Making a bootstrap see the offset charge of a circuit of four Josephson junctions on three islands

Superconducting islands 1, 2 and 3 and the ground, 0, are joined by the junctions 1–0, 1–2 (area 2, flux phase π), 2–0 and 3–0. A junction of the default area, 1, has capacitance C and Josephson energy 0.5, in units of e²/2C. A further capacitance C joins each of 1–2 and 2–3. H = 4(n − g)ᵀc⁻¹(n − g) + V, where c is the capacitance matrix in units of C, nⱼ = −i ∂/∂φⱼ counts Cooper pairs, with no cut-off, the offset charges are g = (0.2, 0.5, 0), and
  V = −0.5 cos φ₁ − 0.5 cos φ₂ − 0.5 cos φ₃ + cos(φ₁ − φ₂).
Bound the ground energy E₀.

Bounds, including those on the charging energy, ε and the shift, are rounded outwards (lower ones down, upper ones up). Gaps and percentages come from the printed numbers.

Here c = [4, −3, 0; −3, 5, −1; 0, −1, 2], so the charging energy at g = 0 is (18n₁² + 24n₁n₂ + 12n₁n₃ + 16n₂² + 16n₂n₃ + 22n₃²)/9. With the offsets it is (450n₁² + 600n₁n₂ + 300n₁n₃ + 400n₂² + 400n₂n₃ + 550n₃² − 480n₁ − 520n₂ − 260n₃ + 178)/225. With uⱼ = exp(iφⱼ), n − g has the same commutators as n, so squares alone can't prove more than the ground energy at g = 0. But charges are integers, which makes each of these products P nonnegative:
  n₁(n₁ − 1), n₂(n₂ − 1), n₃(n₃ − 1), (n₁ + n₂)(n₁ + n₂ − 1), (n₁ + n₃)(n₁ + n₃ − 1), (n₂ + n₃)(n₂ + n₃ − 1), (n₁ − n₃)(n₁ − n₃ − 1), (n₁ − n₂)(n₁ − n₂ + 1), (n₂ − n₃)(n₂ − n₃ − 1), (n₁ + n₂ + n₃)(n₁ + n₂ + n₃ − 1)

Subtracting
  0.1n₂(n₂ − 1) + 0.4(n₁ + n₂)(n₁ + n₂ − 1) + 0.3(n₁ + n₂ + n₃)(n₁ + n₂ + n₃ − 1)
leaves the charging energy (585n₁² + 570n₁n₂ + 330n₁n₃ + 440n₂² + 530n₂n₃ + 965n₃² − 645n₁ − 680n₂ − 385n₃ + 356)/450, which is at least 0.1489 for all real n. Its offset can only raise the energy, so E₀ ≥ 0.1489 + min ε, where ε is the local energy of any exp F under (117n₁² + 114n₁n₂ + 66n₁n₃ + 88n₂² + 106n₂n₃ + 193n₃²)/90 + V. Take
  F = 0.2 cos φ₁ + 0.26 cos φ₂ + 0.19 cos φ₃ − 0.54 cos(φ₁ − φ₂)
  ∂₁F = −0.2 sin φ₁ + 0.54 sin(φ₁ − φ₂)
  ∂₂F = −0.26 sin φ₂ − 0.54 sin(φ₁ − φ₂)
  ∂₃F = −0.19 sin φ₃
  ε = (−441317 − 344952 cos φ₁ − 312800 cos φ₂ − 166600 cos φ₃ + 46800 cos 2φ₁ + 59280 cos(φ₁ + φ₂) + 25080 cos(φ₁ + φ₃) − 25080 cos(φ₁ − φ₃) + 757920 cos(φ₁ − φ₂) + 59488 cos 2φ₂ + 52364 cos(φ₂ + φ₃) − 52364 cos(φ₂ − φ₃) + 69673 cos 2φ₃ − 129600 cos(2φ₁ − φ₂) + 41040 cos(φ₁ − φ₂ + φ₃) − 41040 cos(φ₁ − φ₂ − φ₃) − 87048 cos(φ₁ − 2φ₂) + 265356 cos(2φ₁ − 2φ₂))/1800000
A sum of squares proves ε ≥ −0.67, so E₀ ≥ −0.5211. On the charge states (−1, 1, 0), (−1, 2, 0), (0, 0, 0), (0, 1, −1), (0, 1, 0), (1, 0, 0),
  H = [388/225, −0.25, 0.5, 0, −0.25, 0; −0.25, 2.08, 0, 0, 0.5, 0; 0.5, 0, 178/225, 0, −0.25, −0.25; 0, 0, 0, 2.08, −0.25, 0; −0.25, 0.5, −0.25, −0.25, 58/225, 0.5; 0, 0, −0.25, 0, 0.5, 148/225],
and the vector (0.09, −0.21, 0.07, 0.11, 1, −0.57) gives E₀ ≤ −0.195.

Level L imposes ⟨O†O⟩ ≥ 0 on products of up to L of V's exponentials, or up to L − 1 and one charge, and ⟨O†PO⟩ ≥ 0 on products of up to L − 1. The duals are checked exactly. The gap is the distance to the best upper bound, relative to the shift E₀(g) − E₀(0) ≈ 0.173.

L | free moments | lower bound without P | with P | gap | seconds
1 | 38 | −0.61 | −0.51 | 1.4 | 0.04
2 | 340 | −0.4538 | −0.2811 | 0.054 | 7

A trial state with all |nⱼ| ≤ 9 gives E₀ ≤ −0.2718. At g = 0, the last bound without P and a similar trial state put E₀(0) in [−0.4538, −0.4449], so the shift lies in [0.1638, 0.1820]. At level 2 the heaviest term with P is about 0.45 O†PO, with P = (n₁ + n₂ + n₃)(n₁ + n₂ + n₃ − 1) and O ≈ 1 − 0.1u₁ − 0.1u₂ − 0.1u₃ − 0.1u₂⁻¹ − 0.1u₁⁻¹u₂, rounded to tenths and without any smaller terms.

kept at level 2 (selected cases) | lower bound | part of the full gain
no P | −0.4538 | 0%
only ⟨P⟩ ≥ 0 | −0.3412 | 65.2%
only single islands' P | −0.4079 | 26.6%
only P = n₁(n₁ − 1) | −0.4409 | 7.5%
only P = n₂(n₂ − 1) | −0.4081 | 26.5%
only P = n₃(n₃ − 1) | −0.4538 | 0%
only P = (n₁ + n₂)(n₁ + n₂ − 1) | −0.3384 | 66.8%
only P = (n₁ + n₃)(n₁ + n₃ − 1) | −0.4448 | 5.2%
only P = (n₂ + n₃)(n₂ + n₃ − 1) | −0.4149 | 22.5%
only P = (n₁ + n₂ + n₃)(n₁ + n₂ + n₃ − 1) | −0.3452 | 62.9%
everything | −0.2811 | 100%

The last optimum without P has ⟨n⟩ = g, and its least ⟨P⟩ is ⟨(n₁ + n₂)(n₁ + n₂ − 1)⟩ = −0.19, which no integer charge allows.

As the first offset varies:

g₁ | E₀, from level 2 and a trial state
0 | [−0.121, −0.093]
0.1 | [−0.192, −0.179]
0.3 | [−0.3453, −0.3387]
0.4 | [−0.3836, −0.3787]